A moment bootstrap for the spinless model with two repulsions on the chain of linked squares at n = 1/2

Spinless fermions move on an infinite one-dimensional lattice with sites A, B, C and D in each cell. Each cell's bonds, with the far end's cell offset in brackets, are of four types:
  α (in squares): A–B, A–C, B–D, C–D, with t = 1, V = 1
  β (links): D–A(1), with t = 1, V = 1
  γ (farther pairs): A–D, with t = 0, V = 0.5
  δ (farther pairs): B–C, with t = 0, V = 0.5
Coordination numbers are 4 for A and D, and 3 for B and C.

  H = Σ_bonds [−t T_ij + V q_i q_j],

with T_ij = c†_i c_j + h.c. and q_i = n_i − ½. There are n = 1/2 fermions per site, or 2 per cell, and e is the ground-state energy per site. Which families of operators raise the lower bound on e most?

Bounds on e are rounded outwards (lower ones down, upper ones up), and a tiny safety margin can shift even round values. Gaps and percentages come from the rounded bounds.

For any operators O_a, the matrix ⟨O_a† O_b⟩ is positive semidefinite. The expectation values (moments) of a ground state averaged over the symmetries of H, particle–hole included, obey this. So the least energy of all symmetric moments that do, and that have the given density, is a lower bound, which a sum of squares certifies. Sites are named by position, so B1 is site B of cell 1. The equations of motion
  [c(A1), H] = −[c(D0) + c(B1) + c(C1)] + [q(D0) + q(B1) + q(C1)] c(A1) + 0.5 q(D1) c(A1),
  [c(B0), H] = −[c(A0) + c(D0)] + [q(A0) + q(D0)] c(B0) + 0.5 q(C0) c(B0)
suggest which O to try.

Positive density matrices on single bonds, kept throughout, give e ≥ −1.62501. At that optimum the amplitudes g = ⟨c†_i c_j⟩ around site A have Σg² = 3 × 0.500² + 0.000² ≈ 0.750, above Pauli's limit ⟨n⟩(1 − ⟨n⟩) = 0.500 × 0.500 ≈ 0.250. Operators are taken from windows: those of radius 0 to 6, counted in bonds, around the site B0 hold 1, 4, 6, 12, 14, 20 and 22 sites. Taking as O every c_i and c†_i in the largest window gives −0.99084. With windows of radius 0, 1, 2, 3, 5 and 6 this bound is −1.62501, −1.12501, −1.01539, −0.99669, −0.99132 and −0.99084.

Upper bounds come from trial states. Uncorrelated sites, filled at random, have energy 0. A Hartree–Fock state in a doubled cell (densities that differ by up to 0.61 on equivalent sites) gives e ≤ −0.71955. A matrix-product state of bond dimension 16 gives e ≤ −0.72183. A gap is the distance from a lower bound to −0.72183, relative to the energy 0.72183 gained over the uncorrelated sites.

Each round now tries every remaining family and keeps the best. One-site operators fill the window of radius 6, and the others that of radius 5, which has 34 bonds. Here a pair i, j is a bond; a triple i, j, k is any three connected sites; l is two bonds from i. Adjoints are included. The 6-site ρ is the density matrix of the sites A0 B0 C0 D0 A1 B1. A ground state also has ⟨[H, O]⟩ = 0, which is tried for number-conserving O of low degree whose equation needs no new moments. Each entry is the rise of the rounded lower bound, in percent of the distance 0.26901 from −0.99084 to the upper bound, and 0 stands for anything under 0.05.
family | new moments at first | round 1 | round 2
{n_i, c†_i c_j} | 149 | 93.6 | 1.2
c_i c_j | 46 | 62.2 | 0
q_i c_j | 185 | 96.4 | kept
c†_i c_j c_k | 542 | 0 | 2.9
q_i q_j c_k | 591 | 92.3 | 2.1
c_i c_l | 33 | 0 | 0
q_i c_l | 130 | 28.7 | 2.2
6-site ρ | 202 | 91.9 | 1.5
⟨[H, O]⟩ = 0 | 0 | no equations | 0
Once q_i c_j is in, the gain from c†_i c_j c_k grows from 0% to 2.9%. Most of what {n_i, c†_i c_j} offered in round 1 is also supplied by q_i c_j. Most of what 6-site ρ offered in round 1 is also supplied by q_i c_j.

In the ladder each row adds to those above it. The last columns are some uncertified means at one optimum. Sums and limits use their unrounded values.
added | moments | largest matrix | seconds for this solve alone | lower bound | gap | T_ij on α | q_i q_j on α | T_ij on β | q_i q_j on γ | q_i q_j on δ | Σg² | Pauli's limit
bonds only | 6 | 2 | <0.1 | −1.62501 | 125% | 1.000 | −0.250 | 1.000 | −0.250 | −0.250 | 0.750 | 0.250
c_i | 21 | 22 | <0.1 | −0.99084 | 37% | 0.473 | −0.250 | 0.572 | −0.250 | −0.250 | 0.194 | 0.250
q_i c_j | 206 | 90 | 0.2 | −0.73139 | 1.3% | 0.468 | −0.118 | 0.475 | 0.029 | 0.042 | 0.166 | 0.250
c†_i c_j c_k | 1108 | 222 | 4 | −0.72351 | 0.23% | 0.467 | −0.115 | 0.490 | 0.031 | 0.045 | 0.169 | 0.250

From the bound −0.72351 after round 2, leaving out q_i c_j costs 0.26733; c_i costs 0.01521; c†_i c_j c_k costs 0.00788.

Result: −0.72351 ≤ e ≤ −0.72183, a gap of 0.23%.